Onsager's bound for 120 line charges in a round harmonic trap

120 classical line charges (or point vortices) move in a plane: 20 of kind A (charge q = 3, stiffness s = 1), 50 of kind B (charge q = 1, stiffness s = 3) and 50 of kind C (charge q = 1, stiffness s = 6). A pair at distance r has the energy −qq′ ln r, and the trap gives each particle qsρ²/2, where ρ is its distance from the centre. A charge 10 of the same sign is fixed at the centre. Enclose the lowest energy E₀.

Bounds are rounded outwards (lower ones down, upper ones up). Percentage gaps come from the printed bounds.

Onsager's idea is to smear each charge over a disc of radius a. By Newton's theorem that can only lower the repulsions, and it adds the self-energy q²(1/8 − ½ ln a). The result is a charged fluid, whose energy is convex in its density, so it can't lie below the fluid's equilibrium.

The fluid. A layer that encloses the charge y balances at ρ² = y/s, and adds (y/2)(1 − ln(y/s)) per unit charge, whose integral is y²(3/8 − ¼ ln(y/s)). Stiffer kinds lie inside, with empty gaps between them.
kind | y | ρ | energy
C | 10 to 60 | 1.291 to 3.162 | −747.056
B | 60 to 110 | 4.472 to 6.055 | −5011.992
A | 110 to 170 | 10.488 to 13.038 | −16587.191
The total is −22346.239.

Smearing also raises a particle's trap energy by (1/4)qsa². The two costs are least at a² = q/s, when the disc has the fluid's density, and then total q²(3/8 − ½ ln a). The table uses the unrounded a.
kind | a | cost each | cost in all
A | 1.7321 | 0.90312 | 18.062
B | 0.5774 | 0.64965 | 32.483
C | 0.4082 | 0.82294 | 41.147
Subtracting 91.692 gives E₀ ≥ −22437.94.

The best of 300 numerical descents gives −22437.94 ≤ E₀ ≤ −22433.76. Its particles lie at these ρ:
kind | fluid | crystal | 2a | median distance to the nearest particle of any kind
A | 10.49–13.04 | 20 at 11.77 | 3.46 | 3.68
B | 4.47–6.06 | 25 at 4.92–4.93, 25 at 5.66–5.67 | 1.15 | 0.99
C | 1.29–3.16 | 11 at 1.58–1.60, 17 at 2.12–2.28, 22 at 2.82–2.87 | 0.82 | 0.69

Overlapping discs account for 2.8% of the gap (uncertified, from unrounded values): 50 BB pairs within 1.15, the closest at 0.99 (1.3%) and 70 CC pairs within 0.82, the closest at 0.67 (1.5%). The rest is the smeared crystal's energy above the fluid's. Relative to Σq² = 280, the gap is 1.5%. Other shapes, each at its best size, do no better:
smearing | lower bound | gap
hollow rings | −22451.5 | 6.3%
Gaussian clouds | −22443.34 | 3.4%
discs of one radius, 0.741 | −22493.3 | 21%